Forces and potentials from energy bounds for ¹Σ⁺ and ³Σ⁺ in NeBe¹²⁺ at R = 1 bohr

Two electrons move in the continuum around fixed nuclei: Ne and Be are a distance R apart, where R = 1. In atomic units Ĥ = h₁ + h₂ + 1/r₁₂, with h = −∇²/2 − 10/r_Ne − 4/r_Be. Energies omit the nuclear repulsion, 40/1 = 40. The point group is C∞v, of whose rotations about the z axis only multiples of 45° are used to sort the states. In each of the sectors ¹Σ⁺ (totally symmetric) and ³Σ⁺, the levels are E₀ ≤ E₁ ≤ …, with each multiplet counted once. What does an enclosure of E₀ prove about the exact state?

Bounds are rounded outwards (lower ones and ρ down, upper ones up), and the factor 2λ + 2c − s is rounded up. Relative widths come from the printed numbers.

Certified lower bounds on the levels of h include −54.026 (1σ), −19.407 (2σ), −15.555 (3σ) and −15.309 (4σ). Their sums bound the levels of Ĥ, as the repulsion is positive. Bazley's projection, 1/r₁₂ ≥ (Q r₁₂ Q)⁻¹ with Q spanned by the pairs of 32 orbitals, restores part of it:

sector | some low configurations without repulsion | Bazley's E₀ ≥ | Bazley's E₁ ≥
¹Σ⁺ | (1σ)² −108.052, 1σ 2σ −73.433, 1σ 3σ −69.581 | −102.483 | −71.913
³Σ⁺ | 1σ 2σ −73.433, 1σ 3σ −69.581, 1σ 4σ −69.335 | −71.988 | −67.775

A normalized ψ of K correlated Gaussians has λ = ⟨Ĥ⟩ and r = (Ĥ − λ)ψ. Even with half its kinetic energy, h is certified to stay above −113. So with T the electrons' kinetic energy and any s > 0, Ĥ + c ≥ (T + s)/2 for c = 226 + s/2. Given ρ ≤ E₁ and μ ≥ ⟨r|(Ĥ + c)⁻¹|r⟩, the weighted Temple inequality bounds λ − E₀ by ε = μ(ρ + c)/(ρ − λ). Where Bazley's bound on E₀ is closer, ε is the distance to that. The part χ of ψ orthogonal to the exact state lies above ρ and has ⟨χ|Ĥ − E₀|χ⟩ ≤ ε, so ‖χ‖² ≤ b = ε/(ρ − λ) and ⟨χ|T|χ⟩ ≤ τ = 2ε + (2λ + 2c − s)b. By hydrogen's inequality ⟨χ|1/r|χ⟩ ≤ ‖χ‖‖∇χ‖, its 1/r₁₂ is at most √(bτ), and its Σ1/r over both electrons twice that. For an operator A ≥ 0, √⟨A⟩ obeys the triangle inequality, so the exact mean lies between the two values (√⟨ψ|A|ψ⟩ ± √⟨χ|A|χ⟩)², once the larger is divided by 1 − b. Each step is rounded outwards, with μ covering the rounding of λ, and each ± has one more unit in its last digit for the rounding of the root before it.

¹Σ⁺ has ρ = −71.92, s = 50 and c = 251. Some smaller bases give:

K | λ | μ | ε | b | τ | √(T in ψ) ± √τ | exact T
8 | −101.881 | 0.0870 | 0.521 | 0.0174 | 5.37 | 9.69 ± 2.33 | [54, 148]
16 | −101.9130 | 0.00666 | 0.0398 | 0.00133 | 0.410 | 9.689 ± 0.642 | [81, 107]
32 | −101.91548 | 0.000479 | 0.00286 | 9.54×10⁻⁵ | 0.0294 | 9.689 ± 0.173 | [90.5, 97.3]

At K = 64 (3.4 s), λ = −101.915650 and μ = 2.47×10⁻⁵. Rounding up, ε = 0.000148, b = 0.000148/29.995650 = 4.94×10⁻⁶, τ = 2·0.000148 + 248.17·4.94×10⁻⁶ = 0.00153 and √(bτ) = 8.70×10⁻⁵.

A | mean in ψ | its root ± √(bound in χ) | exact mean | relative width
T | 93.87890 | 9.6891 ± 0.0393 | [93.1, 94.7] | 1.7%
1/r₁₂ | 5.935776 | 2.43634 ± 0.00934 | [5.890, 5.982] | 1.5%
Σ1/r_Ne | 19.37125 | 4.4013 ± 0.0133 | [19.25, 19.49] | 1.2%
Σ1/r_Be | 2.00446 | 1.4158 ± 0.0133 | [1.967, 2.043] | 3.8%

³Σ⁺ has ρ = −67.78, s = 50 and c = 251. Some smaller bases give:

K | λ | μ | ε | b | τ | √(T in ψ) ± √τ | exact T
32 | −71.947 | 0.0185 | 0.041 | 0.00984 | 3.12 | 7.64 ± 1.78 | [34, 90]
64 | −71.9547 | 0.00148 | 0.0333 | 0.00798 | 2.53 | 7.64 ± 1.61 | [36, 87]
128 | −71.95533 | 0.000132 | 0.00580 | 0.00139 | 0.440 | 7.641 ± 0.665 | [48, 70]

At K = 256 (29 s), λ = −71.95536 and μ = 3.12×10⁻⁵. Rounding up, ε = 0.00137, b = 0.00137/4.17536 = 0.000329, τ = 2·0.00137 + 308.09·0.000329 = 0.105 and √(bτ) = 0.00588.

A | mean in ψ | its root ± √(bound in χ) | exact mean | relative width
T | 58.3784 | 7.641 ± 0.326 | [53.5, 63.5] | 17%
1/r₁₂ | 1.37452 | 1.1724 ± 0.0768 | [1.20, 1.57] | 27%
Σ1/r_Ne | 11.4783 | 3.388 ± 0.110 | [10.7, 12.3] | 14%
Σ1/r_Be | 4.2314 | 2.057 ± 0.110 | [3.79, 4.70] | 22%

The total energy E is E₀ ∈ [λ − ε, λ] plus the centres' own 40. The virial theorem gives the force on a uniform stretch, −R dE/dR = E + ⟨T⟩:

state | E | E + ⟨T⟩ | dE/dR | the frame tends to
¹Σ⁺ | [−61.9158, −61.9156] | [31.1842, 32.7844] | [−32.8, −31.1] | expand
³Σ⁺ | [−31.9568, −31.9553] | [21.5432, 31.5447] | [−32, −21] | expand

The exact means are ordered as follows.
T: ³Σ⁺ < ¹Σ⁺
1/r₁₂: ³Σ⁺ < ¹Σ⁺
Σ1/r_Ne: ³Σ⁺ < ¹Σ⁺
Σ1/r_Be: ¹Σ⁺ < ³Σ⁺